Weighted clusters for the spin-1 Heisenberg model on the square-hexagon-dodecagon lattice with the diameters of its hexagons, J = (0.5, 1, 0.3, 0.5)

Spins 1 sit on the infinite square-hexagon-dodecagon lattice with the diameters of its hexagons. Its 2D cell has twelve sites (A1 to A12), and A8(0,1) is A8 shifted by (0,1) cells. Each cell's 24 bonds form four symmetry classes:
class 1, J₁ = 0.5: A1–A12, A2–A7, A3–A11, A4–A5, A6–A10, A8–A9 (making dimers)
class 2, J₂ = 1: A1–A8(0,1), A2–A4, A3–A6(1,0), A5–A7, A9–A12(0,−1), A10–A11(−1,0) (making dimers)
class 3, J₃ = 0.3: A1–A2, A3–A7, A4–A10, A5–A9, A6–A8, A11–A12 (making dimers)
class 4, J₄ = 0.5: A1–A3, A2–A11, A4–A8, A5–A6, A7–A12, A9–A10 (diameters, making dimers)
H = Σ J Sᵢ·Sⱼ counts each bond once, with ħ = 1. Bound the ground-state energy per site, e.

Bounds are rounded outwards (lower ones down, upper ones up). Unless stated otherwise, gaps and percentages come from the printed numbers.

Let c₁, c₂, c₃, c₄ be the means of ⟨S·S⟩ over each class. Then e = 0.25 c₁ + 0.5 c₂ + 0.15 c₃ + 0.25 c₄. Adding angular momenta shows c₂ + c₄ ≥ −3 on a two-arm star (A1, A3, A8(0,1)), c₁ + c₂ ≥ −3 on a two-arm star (A1, A12, A8(0,1)) and c₂ + c₃ + c₄ ≥ −4 on a three-arm star (A1, A2, A3, A8(0,1)). Multiplying by 0.1, 0.25 and 0.15 and summing gives e ≥ −1.6500.

Any state bounds e from above. These repeat a unit along the given cell vectors, perhaps with commuting or disjoint gates on top, so that interval arithmetic can evaluate them on the infinite lattice.
optimized unit | repeated by | e ≤
twelve unentangled spins | (1,0) (0,1) | −1.15 + 10⁻⁶
twelve spins with 24 commuting gates exp(−iθSᶻSᶻ), one a bond, in local axes | (1,0) (0,1) | −1.3417
three 8-site clusters | (1,0) (1,−2) | −1.3423
three 8-site clusters joined by six 3-site and three 2-site gates | (1,0) (1,−2) | −1.3759

For Anderson's cluster bound, spread one cell's total couplings, 3 for c₁, 6 for c₂, 1.8 for c₃ and 3 for c₄, over the matching terms in a cluster, to make an operator W. Averaged over its symmetry copies, ⟨W⟩ = 12e in the ground state, so e ≥ λ/12 for its lowest eigenvalue λ. The weights can be tuned, and other terms added with weights that cancel over equivalent places, since neither changes that average. These are five of 33 clusters tried with tuned weights, each the best trade-off of bound and simplicity in its size range, except IV, picked as a weaker contrast:
I, A1 with its four neighbours and one further site: A1, A12, A2, A8(0,1), A3, A9(0,1)
II, A1 with its four neighbours and two further sites: A1, A12, A2, A8(0,1), A3, A7, A9(0,1)
III, a square with four of its six neighbours: A1, A2, A7, A3, A11, A12, A4, A5
IV, a square with four of its eight neighbours: A1, A12, A9(0,1), A8(0,1), A2, A11, A5(0,1), A6(0,1)
V, a square with its six neighbours: A1, A2, A7, A3, A11, A12, A4, A5, A6(1,0), A8(0,1)

The table has certified lower bounds on e, with the number of free weights in brackets. The gap is from a row's best bound to the best trial state's energy, relative to that energy's magnitude, 1.3759.
cluster | sites | bonds by class | equal weights | tuned weights | added pair terms | added four-site terms | gap | seconds
I | 6 | 2+2+1+1 | −1.5332 | −1.4843 (2) | −1.4798 (10) | none free | 7.6% | 0.3
II | 7 | 3+2+2+2 | −1.5479 | −1.4783 (5) | −1.4690 (22) | −1.4689 (43) | 6.8% | 3
III | 8 | 4+2+3+3 | −1.5827 | −1.4712 (4) | −1.4650 (12) | −1.4646 (27) | 6.4% | 2
IV | 8 | 2+2+4+2 | −1.6982 | none free | none free | none free | 23% | 0.1
V | 10 | 4+4+3+3 | −1.5019 | −1.4608 (5) | −1.4414 (24) | not run | 4.8% | 33
On V, tuned weights close 33% of the gap from −1.5019 and added pair terms 15%. The 7 sites of II beat the 8 of IV by 0.2293.

Number the sites of V from 1 to 10. Each row's terms share its weight evenly.
for | terms | equal weight | mean in a ground state of that W | tuned weight
c₁ | 1–6, 4–5 | 1.5 | −1.062 | 1.3
c₁ | 2–3 | 0.75 | −1.023 | 1.5
c₁ | 7–8 | 0.75 | −1.316 | 0.2
c₂ | 1–10, 4–9 | 3 | −1.630 | 3
c₂ | 2–7, 3–8 | 3 | −1.488 | 3
c₃ | 1–2, 3–4 | 1.2 | −0.856 | 2.2
c₃ | 5–6 | 0.6 | −1.346 | −0.4
c₄ | 1–4 | 1 | −0.986 | 1.7
c₄ | 2–5, 3–6 | 2 | −1.249 | 1.3
Equal weights let c₃ be −1.346 on 5–6 but −0.856 on the equivalent 1–2. Tuning gives these two terms the weights −0.40 and 1.1, and both means become −1.006 in a mixture of the tuned W's lowest states. For total Sᶻ = 0, 1, 2, 3, 4, W's lowest levels are −17.5298, −17.4502, −17.1745, −16.5179, −15.3503, and no other sector goes below the least of them. With these rounded weights, interval Cholesky factorization proves W ≥ −17.5298, so e ≥ −1.4609. The table's −1.4608 comes from a separate certificate, with the weights tuned to seven decimals.

That optimum still tells apart operators that the lattice makes equivalent. Added terms equalize the sets (a), (b) and (c) in turn, each the best of up to four tried, using four of the 19 further free weights.
set | added terms | mean just before its turn | weight
(a) | S·S on 1–8, 4–7 | −0.838 | 1
(a) | S·S on 5–10, 6–9 | −1.251 | −1
(b) | S·S on 2–9, 3–10 | −0.902 | 1
(b) | S·S on 5–8, 6–7 | −1.095 | −1
(c) | S·S on 1–3, 2–4 | 0.878 | 2.9
(c) | S·S on 1–5, 4–6 | 0.853 | −1.4
(c) | S·S on 2–6, 3–5 | 0.853 | −1.5
The nine earlier weights are now 1.4, 1.5, 0.1, 2.9, 3.1, 2.3, −0.5, 1.5, 1.5. With this rounding, W ≥ −17.3087, so e ≥ −1.4424, a gain of 0.0185. With unrounded weights, the three steps bring 64%, 20% and 16% of the gain. The table's −1.4414 comes from a separate certificate, with all 24 free weights tuned to seven decimals.

The best lower bound is the table's entry for V with added pair terms, whose certificate isn't printed. So −1.4414 ≤ e ≤ −1.3759, which is 0.2259 to 0.2914 below the unentangled state's −1.15. Quantum Monte Carlo on 768 sites at temperature 1/20 gives an uncertified −1.3908 ± 0.0004, 77% of the way from the lower bound to the upper.
uncertified mean | optimum of cluster V | best trial state | difference × coefficient in e
c₁ | −1.1170 | −1.1013 | 0.0039
c₂ | −1.4724 | −1.4283 | 0.0221
c₃ | −0.9648 | −0.8679 | 0.0145
c₄ | −1.1246 | −1.0254 | 0.0248
The last column adds up to 0.0653, which differs from cluster V's gap of 0.0655 owing to rounding.

Retuning cluster III, without added terms, at other values of J₁ gives these bounds, beside its uncertified means:
J₁ | e ≥ | c₁ | c₂ | c₃ | c₄
−0.1 | −1.2355 | −0.19 | −1.73 | −0.77 | −1.06
0.1 | −1.2801 | −0.70 | −1.63 | −0.94 | −1.16
0.3 | −1.3655 | −0.97 | −1.54 | −1.02 | −1.19
0.7 | −1.5898 | −1.24 | −1.42 | −1.04 | −1.17
0.9 | −1.7181 | −1.32 | −1.37 | −1.03 | −1.14
1.3 | −1.9964 | −1.45 | −1.27 | −0.98 | −1.08
Used as a trial state at another J₁, the original ground state has energy e + (0.5 c₁)(J₁ − 0.5), which can't be below that row's bound. Since e ≤ −1.3759, J₁ = 1.3 gives c₁ ≥ (−1.9964 + 1.3759)/0.4 ≥ −1.552 and J₁ = 0.1 gives c₁ ≤ (−1.2801 + 1.3759)/(−0.2) ≤ −0.479.